Cutting a 12-site piece of the triangular lattice into fragments: lower bounds in the attractive Hubbard model

The sites, with one orbital each, lie on a triangular grid:

   1   2   3   4
 5   6   7   8   9  10
          11      12

The 20 nearest-neighbour bonds are 1–2–3–4, 5–6–7–8–9–10, 1–5, 1–6, 2–6, 2–7, 3–7, 3–8, 4–8, 4–9, 7–11, 8–11, 9–12 and 10–12. The Hamiltonian is H = −t Σ hᵢⱼ + Σ εᵢnᵢ + U Σ nᵢ↑nᵢ↓, where hᵢⱼ = Σσ (c†ᵢσ cⱼσ + h.c.) hops along a bond. Here t = −1 and U = −6, so energies are in units of |t|. The site energy εᵢ is −3 on site 1, and 0 elsewhere.

We bound E₀, the lowest energy of this finite lattice model with 12 electrons, using interacting pieces of at most six sites.

Bounds are rounded outwards (lower ones down, upper ones up, after a tiny safety margin that can shift even round values). Gaps and percentages come from the printed numbers.

From above, the best determinant found gives −46.826 and a Lanczos vector of spin 0 over 853,776 determinants gives E₀ ≤ −48.536, with a hopping energy of −11.7. For a lower bound, put xᵢ = nᵢ − 1 and qᵢ = xᵢ²/2. Since Σxᵢ = 0, the on-site terms equal −6Σqᵢ − 3x₁ − 3, and any multiple μΣxᵢ can be subtracted. If H is cut into pieces, E₀ is at least the sum of their lowest eigenvalues, each taken over all electron numbers N and spins S (Anderson's bound).

Start with the bonds. Each term is shared equally among those of the 20 pieces that contain it. Here μ = 0, which leaves a constant of −3. Like pieces share a row.

piece | how many | N, S | energy ≥
h₁₂ − 2q₁ − (3/2)q₂ − x₁ | 2 | 2, 0 | −3.4785
h₁₅ − 2q₁ − 3q₅ − x₁ | 1 | 2, 0 | −4.1004
h₂₃ − (3/2)(q₂ + q₃) | 2 | 2, 0 | −2.8861
h₂₇ − 1.5q₂ − 1.2q₇ | 5 | 2, 0 | −2.7859
h₃₄ − (3/2)q₃ − 2q₄ | 2 | 2, 0 | −3.0581
h₄₈ − 2q₄ − 1.2q₈ | 1 | 2, 0 | −2.9541
h₅₆ − 3q₅ − (3/2)q₆ | 3 | 2, 0 | −3.4197
h₇₈ − 1.2(q₇ + q₈) | 1 | 2, 0 | −2.6881
h₇,₁₁ − 1.2q₇ − 3q₁₁ | 2 | 2, 0 | −3.3089
h₁₀,₁₂ − 3(q₁₀ + q₁₂) | 1 | 2, 0 | −4.0001

So E₀ ≥ −3 − 2×3.4785 − 4.1004 − 2×2.8861 − 5×2.7859 − 2×3.0581 − 2.9541 − 3×3.4197 − 2.6881 − 2×3.3089 − 4.0001 = −66.3945. The pieces' ground states disagree: ⟨q₂⟩ is 0.330 in {2, 7} but 0.401 in {1, 2} (the symmetry-averaged trial state has 0.417). Moving a little of a term to the piece where it contributes the higher energy raises the sum.

The next table tunes the shares, then adds a free-electron piece that spans the whole graph (its minimum is −Σ|one-electron levels|), and then lets overlapping pieces trade terms Sᵢ·Sⱼ, xᵢxⱼ and longer hops that cancel in the sum. Each entry has its own tuned μ. A piece that lies inside a larger one is dropped.

pieces | how many | sites in each | equal | tuned | free piece | trades | gap/hopping energy | seconds
bonds | 20 | 2 | −66.40 | −65.08 | −55.67 | −55.67 | 61% | 3.1
stars (a site and its neighbours) | 6 | 5–6 | −50.84 | −49.41 | −49.41 | −49.31 | 6.6% | 14
connected triples | 36 | 3 | −57.76 | −53.12 | −52.50 | −52.34 | 33% | 14
triangles | 9 | 3 | −54.43 | −53.18 | −52.50 | −52.49 | 34% | 2.0
connected sets of four | 64 | 4 | −56.44 | −50.65 | −50.65 | −50.48 | 17% | 170
fused triangles (joined in pairs where they share a bond) | 8 | 3–4 | −52.56 | −50.90 | −50.90 | −50.82 | 20% | 2.1

For the stars, the three steps remove 62%, 0% and 4% of the equal shares' gap.

Here is a whole certificate on the stars, with the shares from the column “tuned” rounded. Here μ = −0.36, which leaves a constant of −3. A piece's slack is its mean in the trial state less its bound.

piece | copies | N, S | energy ≥ | slack
0.01(h₁₂ + h₂₃ + h₂₆ + h₂₇ + h₆₇) − 0.1q₂ − 0.04q₆ − 0.01x₁ | 1 | 6, 0 | −0.109 | 0.013
0.99h₁₂ + h₁₅ + h₁₆ + h₅₆ + 0.35h₂₆ + 0.09h₂₇ + 0.33h₆₇ − 6(q₁ + q₅) − 0.6q₂ − 4.77q₆ + 0.05q₇ − 2.63x₁ − 0.05x₂ + 0.36x₅ + 0.33x₆ + 0.03x₇ | 1 | 6, 0 | −12.867 | 0.122
0.12(h₂₃ + h₃₄) + 0.02(h₂₇ + h₇₈) + 0.07(h₃₇ + h₃₈) + 0.03h₄₈ − 0.16q₂ − 1.15q₃ − 0.21q₄ − 0.03q₈ + 0.04x₃ + 0.01(x₇ + x₈) | 1 | 4, 0 | −0.972 | 0.069
0.87h₂₃ + 0.64h₂₆ + 0.88h₂₇ + 0.76h₃₇ + 0.17h₃₈ + 0.66h₆₇ + 0.49h₇₈ + 0.75h₇,₁₁ + 0.3h₈,₁₁ − 5.14q₂ − 2.39q₃ − 1.19q₆ − 6.3q₇ + 0.17q₈ − 3.17q₁₁ + 0.41x₂ + 0.18x₃ + 0.03x₆ + 0.29x₇ + 0.09x₈ + 0.22x₁₁ | 1 | 6, 0 | −11.270 | 0.324
0.88h₃₄ + 0.17h₃₇ + 0.76h₃₈ + 0.93h₄₈ + 0.6h₄₉ + 0.49h₇₈ + 0.25h₇,₁₁ + 0.66h₈₉ + 0.7h₈,₁₁ − 2.46q₃ − 5.57q₄ + 0.25q₇ − 6.2q₈ − 1.1q₉ − 2.83q₁₁ + 0.14(x₃ + x₁₁) + 0.31x₄ + 0.03x₇ + 0.24x₈ − 0.02x₉ | 1 | 6, 0 | −11.138 | 0.273
0.04h₄₈ + 0.4h₄₉ + 0.34h₈₉ + h₉,₁₀ + h₉,₁₂ + h₁₀,₁₂ − 0.22q₄ + 0.06q₈ − 4.9q₉ − 6(q₁₀ + q₁₂) + 0.05x₄ + 0.02x₈ + 0.38x₉ + 0.36(x₁₀ + x₁₂) | 1 | 4, 0 | −10.069 | 0.088

So E₀ ≥ −3 − 0.109 − 12.867 − 0.972 − 11.270 − 11.138 − 10.069 = −49.425. The slacks add up to 0.889, which is this certificate's gap, and 36% of that lies in the piece on {2, 3, 6, 7, 8, 11}. The best entry in the table of all the cuts gives −49.31 ≤ E₀ ≤ −48.536.